Cutting a C₂₀H₁₄ hydrocarbon with four hexagons into fragments: lower bounds in the Hubbard model

The molecule is C₂₀H₁₄, with the SMILES C=C1C(C2=CC=CC=C2)=CC2=CC=CC3=CC=CC1=C32. Its 20 carbons, numbered in that order, have one π orbital each, and the 23 bonds are 1–2–…–9, 10–11–…–20, 2–19, 3–10, 4–9, 11–20 and 15–20. The Hamiltonian is H = −t Σ hᵢⱼ + U Σ nᵢ↑nᵢ↓, where hᵢⱼ = Σσ (c†ᵢσ cⱼσ + h.c.) hops along a bond. Here t = 1 and U = 8, so energies are in units of t.

We bound E₀, the lowest energy of this finite lattice model with 20 π electrons, using interacting pieces of at most six atoms.

Bounds are rounded outwards (lower ones down, upper ones up). Gaps and percentages come from the printed numbers.

From above, the best determinant found, which breaks spin symmetry with |n↑ − n↓| up to 0.97, gives −5.625 and a matrix-product state of bond dimension 300 gives E₀ ≤ −7.278, with a hopping energy of −13.9. For a lower bound, put xᵢ = nᵢ − 1 and qᵢ = xᵢ²/2. Since Σxᵢ = 0, the on-site terms equal 8Σqᵢ. If H is cut into pieces, E₀ is at least the sum of their lowest eigenvalues, each taken over all electron numbers N and spins S (Anderson's bound).

Start with the bonds. Each term is shared equally among those of the 23 pieces that contain it. Like pieces share a row.

piece | how many | N, S | energy ≥
−h₁₂ + 8q₁ + (8/3)q₂ | 1 | 2, 0 | −0.6667
−h₂₃ + (8/3)(q₂ + q₃) | 6 | 2, 0 | −1.0704
−h₃,₁₀ + (8/3)q₃ + 4q₁₀ | 8 | 2, 0 | −0.9368
−h₅₆ + 4(q₅ + q₆) | 8 | 2, 0 | −0.8285

So E₀ ≥ −0.6667 − 6×1.0704 − 8×0.9368 − 8×0.8285 = −21.2115. The pieces' ground states disagree: ⟨q₂⟩ is 0.050 in {1, 2} but 0.111 in {2, 19} (the symmetry-averaged trial state has 0.048). Moving a little of a term to the piece where it contributes the higher energy raises the sum.

The next table tunes the shares, then adds a free-electron piece that spans the whole graph (its minimum is −Σ|one-electron levels|), and then lets overlapping pieces trade terms Sᵢ·Sⱼ, xᵢxⱼ and longer hops that cancel in the sum. A piece that lies inside a larger one is dropped. A linking piece is a bond that those rings miss, with its neighbours if that makes at most six.

pieces | how many | atoms in each | equal | tuned | free piece | trades | gap/hopping energy | seconds
bonds | 23 | 2 | −21.22 | −20.96 | −18.81 | −18.81 | 83% | 5.9
stars (an atom and its neighbours) | 19 | 3–4 | −11.75 | −9.24 | −9.24 | −9.09 | 13% | 8.1
connected triples | 33 | 3 | −13.09 | −11.02 | −11.02 | −10.96 | 26% | 16
hexagons with linking pieces | 6 | 4–6 | −9.76 | −8.79 | −8.79 | −8.69 | 10% | 27
connected sets of four | 55 | 4 | −12.71 | −8.82 | −8.82 | −8.54 | 9.1% | 110
bonds with all their neighbours | 22 | 4–6 | −11.15 | −8.39 | −8.39 | −8.15 | 6.3% | 79

For the bonds with all their neighbours, the three steps remove 71%, 0% and 6% of the equal shares' gap. The connected sets of four end above the hexagons with linking pieces, although the latter have up to six atoms.

Here is a whole certificate on the hexagons with linking pieces, with the shares from the column “tuned” rounded. A piece's slack is its mean in the trial state less its bound.

piece | copies | N, S | energy ≥ | slack
−h₁₂ − 0.6h₂₃ − 0.8h₂,₁₉ + 8q₁ + 8.2q₂ − 0.1q₃ + 1.2q₁₉ | 1 | 4, 1 | −0.924 | 0.163
−0.4h₂₃ − h₃₄ − 0.5(h₃,₁₀ + h₄₅ + h₄₉) − 0.1q₂ + 8q₃ + 8.4q₄ + 0.7(q₅ + q₉) + 0.5q₁₀ | 1 | 5, 1/2 or 7, 1/2 | −0.931 | 0.189
−0.2h₂,₁₉ − 0.5h₃,₁₀ − h₁₀,₁₁ − 0.6h₁₁,₂₀ − 0.4h₁₉,₂₀ − 0.1q₂ + 0.1q₃ + 7.5q₁₀ + 4.6q₁₁ + 2.6q₁₉ + 3.3q₂₀ | 1 | 6, 0 | −1.123 | 0.411
−0.5(h₄₅ + h₄₉) − (h₅₆ + h₆₇ + h₇₈ + h₈₉) − 0.4q₄ + 7.3(q₅ + q₉) + 8(q₆ + q₇ + q₈) | 1 | 6, 0 | −1.802 | 0.044
−(h₁₁,₁₂ + h₁₂,₁₃ + h₁₃,₁₄ + h₁₄,₁₅) − 0.4(h₁₁,₂₀ + h₁₅,₂₀) + 3.4q₁₁ + 8(q₁₂ + q₁₃ + q₁₄) + 4q₁₅ + 1.6q₂₀ | 1 | 6, 0 | −1.932 | 0.346
−(h₁₅,₁₆ + h₁₆,₁₇ + h₁₇,₁₈ + h₁₈,₁₉) − 0.6(h₁₅,₂₀ + h₁₉,₂₀) + 4q₁₅ + 8(q₁₆ + q₁₇ + q₁₈) + 4.2q₁₉ + 3.1q₂₀ | 1 | 6, 0 | −2.096 | 0.377

So E₀ ≥ −0.924 − 0.931 − 1.123 − 1.802 − 1.932 − 2.096 = −8.808. The slacks add up to 1.530, which is this certificate's gap, and 27% of that lies in the piece on {2, 3, 10, 11, 19, 20}. The best entry in the table of all the cuts gives −8.15 ≤ E₀ ≤ −7.278.